Anticommuting sets for a compass model in a field on an infinite stub chain

Each site has a spin ½ with Pauli matrices X, Y, Z, and a string is a product of these. H is the sum of h over all shifts of the site numbers by multiples of 3. Enclose the ground-state energy per cell, e₀, for
  (a) h = −4Y₁Y₂ − 2Z₁Z₃ − X₃X₄ − 2X₁ − X₂ − X₃ − Z₁ − Z₂ − Z₃
  (b) h = −3Y₁Y₂ − 3X₁X₃ − 3Z₃Z₄ − X₁ − 2X₂ − X₃
  (c) h = −X₁X₂ − Y₁Y₃ − Z₃Z₄ − Z₁ − Z₂ − Z₃

Bounds are rounded outwards (lower ones down, upper ones up). Percentages come from the rounded numbers as printed.

(a) Giving each term its own lowest eigenvalue, e₀ ≥ −14. After averaging the state over shifts, a string and its shifts have the same mean. These terms anticommute:
  Y₁Y₂ with Z₁Z₃, X₁, X₂, Z₁, Z₂
  Z₁Z₃ with X₃X₄, X₁, X₃
  X₃X₄ with Z₃, Y₄Y₅, Z₄Z₆, Z₄
  X₁ with Z₁
  X₂ with Z₂
  X₃ with Z₃
A sum Σ aP of mutually anticommuting strings squares to Σ a², so it is at least −√(Σ a²). Splitting the terms into such groups,
  −2X₁ − 4Y₁Y₂ − 2Z₁Z₃ ≥ −√(4 + 16 + 4) = −2√6
  −X₂ − Z₂ ≥ −√(1 + 1) = −√2
  −X₃ − Z₃ ≥ −√(1 + 1) = −√2
  −X₃X₄ − Z₄ ≥ −√(1 + 1) = −√2
and e₀ ≥ −3√2 − 2√6 ≥ −9.1417.

Putting a = ⟨P⟩ gives Σ⟨P⟩² ≤ 1 on any such set. These inequalities can be added with weights, even where the sets overlap. The weighted sets
  4 × {Y₁Y₂, X₁, Z₁}
  4 × {Y₁Y₂, X₂, Z₂}
  3 × {X₃, Z₃}
  4 × {Y₁Y₂, Z₁Z₃, X₁}
  4 × {X₃X₄, Y₄Y₅, Z₄Z₆}
add up to 16⟨Y₁Y₂⟩² + 8⟨Z₁Z₃⟩² + 4⟨X₃X₄⟩² + 8⟨X₁⟩² + 4⟨X₂⟩² + 3⟨X₃⟩² + 4⟨Z₁⟩² + 4⟨Z₂⟩² + 3⟨Z₃⟩² ≤ 19. By Cauchy–Schwarz, with each squared coupling divided by its coefficient in that sum,
  ⟨h⟩² ≤ 19·(16/16 + 4/8 + 1/4 + 4/8 + 1/4 + 1/3 + 1/4 + 1/4 + 1/3) = 209/3,
so e₀ ≥ −8.3467.

For an upper bound, take the state (unnormalized, with Z = 1 on ↑), repeated every three sites:
  7|↑↑↑⟩ + 2|↑↑↓⟩ + 5|↑↓↑⟩ + 2|↑↓↓⟩ + 5|↓↑↑⟩ + 3|↓↑↓⟩ − |↓↓↑⟩ on sites 1, 2 and 3, with ⟨X₁⟩ = 8/13, ⟨Z₁⟩ = 47/117, ⟨X₂⟩ = 68/117, ⟨Z₂⟩ = 19/39, ⟨X₃⟩ = 2/3, ⟨Z₃⟩ = 83/117, ⟨Y₁Y₂⟩ = 76/117, ⟨Z₁Z₃⟩ = 49/117
A term's mean is the product of its parts' means in the blocks. This gives ⟨h⟩ = −4·(76/117) − 2·(49/117) − (2/3)·(8/13) − 2·(8/13) − 68/117 − 2/3 − 47/117 − 19/39 − 83/117 = −103/13 ≤ −7.9230.

Hence −8.3467 ≤ e₀ ≤ −7.9230, a gap of 5.3% of the trial energy's depth below the spectrum's mean (at 0). A ring of 12 sites gives −7.990 (uncertified).

(b) Term by term, e₀ ≥ −13. These terms anticommute:
  Y₁Y₂ with X₁X₃, X₁, X₂
  X₁X₃ with Z₃Z₄
  Z₃Z₄ with X₃, Y₄Y₅, X₄X₆, X₄
Grouping the terms,
  −3Z₃Z₄ − 3Y₄Y₅ − 3X₄X₆ ≥ −√(9 + 9 + 9) = −3√3
  −X₁ − 2X₂ − X₃ ≥ −4 (term by term)
and e₀ ≥ −4 − 3√3 ≥ −9.1962.

The weighted sets
  4 × {Y₁Y₂, X₂}
  2 × {Z₃Z₄, X₃}
  2 × {Z₃Z₄, Y₄Y₅, X₄}
  7 × {Z₃Z₄, Y₄Y₅, X₄X₆}
add up to 13⟨Y₁Y₂⟩² + 7⟨X₁X₃⟩² + 11⟨Z₃Z₄⟩² + 2⟨X₁⟩² + 4⟨X₂⟩² + 2⟨X₃⟩² ≤ 15. By Cauchy–Schwarz,
  ⟨h⟩² ≤ 15·(9/13 + 9/7 + 9/11 + 1/2 + 4/4 + 1/2) = 72015/1001,
so e₀ ≥ −8.4820.

For an upper bound, take the state, repeated every three sites:
  4|↑↑↑⟩ + 7|↑↑↓⟩ + 5|↑↓↑⟩ + 3|↑↓↓⟩ + 3|↓↑↑⟩ + 5|↓↑↓⟩ + 7|↓↓↑⟩ + 5|↓↓↓⟩ on sites 3, 4 and 5, with ⟨X₃⟩ = 194/207, ⟨X₄⟩ = 58/69, ⟨X₅⟩ = 62/69, ⟨Z₃Z₄⟩ = 71/207, ⟨Y₄Y₅⟩ = 86/207
This gives ⟨h⟩ = −3·(86/207) − 3·(58/69)·(194/207) − 3·(71/207) − 58/69 − 2·(62/69) − 194/207 = −4345/529 ≤ −8.2136.

Hence −8.4820 ≤ e₀ ≤ −8.2136, a gap of 3.3% of the trial energy's depth below the spectrum's mean (at 0). A ring of 12 sites gives −8.252.

(c) Term by term, e₀ ≥ −6. These terms anticommute:
  X₁X₂ with Y₁Y₃, Z₁, Z₂
  Y₁Y₃ with Z₃Z₄, Z₁, Z₃
  Z₃Z₄ with X₄X₅, Y₄Y₆
Grouping the terms,
  −Z₃Z₄ − X₄X₅ − Y₄Y₆ ≥ −√(1 + 1 + 1) = −√3
  −Z₁ − Z₂ − Z₃ ≥ −3 (term by term)
and e₀ ≥ −3 − √3 ≥ −4.7321.

The weighted sets
  1 × {X₁X₂, Z₂}
  1 × {X₁X₂, Y₁Y₃, Z₁}
  1 × {Y₁Y₃, Z₃}
  1 × {Z₃Z₄, X₄X₅, Y₄Y₆}
add up to 3⟨X₁X₂⟩² + 3⟨Y₁Y₃⟩² + ⟨Z₃Z₄⟩² + ⟨Z₁⟩² + ⟨Z₂⟩² + ⟨Z₃⟩² ≤ 4. By Cauchy–Schwarz,
  ⟨h⟩² ≤ 4·(1/3 + 1/3 + 1 + 1 + 1 + 1) = 56/3,
so e₀ ≥ −2√42/3 ≥ −4.3205.

For an upper bound, take the state, repeated every three sites:
  7|↑↑↑⟩ − |↓↑↓⟩ + |↓↓↑⟩ on sites 1, 2 and 3, with ⟨Z₁⟩ = 47/51, ⟨Z₂⟩ = ⟨Z₃⟩ = 49/51, ⟨X₁X₂⟩ = ⟨Y₁Y₃⟩ = 14/51
This gives ⟨h⟩ = −14/51 − 14/51 − (49/51)·(47/51) − 47/51 − 49/51 − 49/51 ≤ −4.2775.

Hence −4.3205 ≤ e₀ ≤ −4.2775, a gap of 1.0% of the trial energy's depth below the spectrum's mean (at 0). A ring of 12 sites gives −4.283.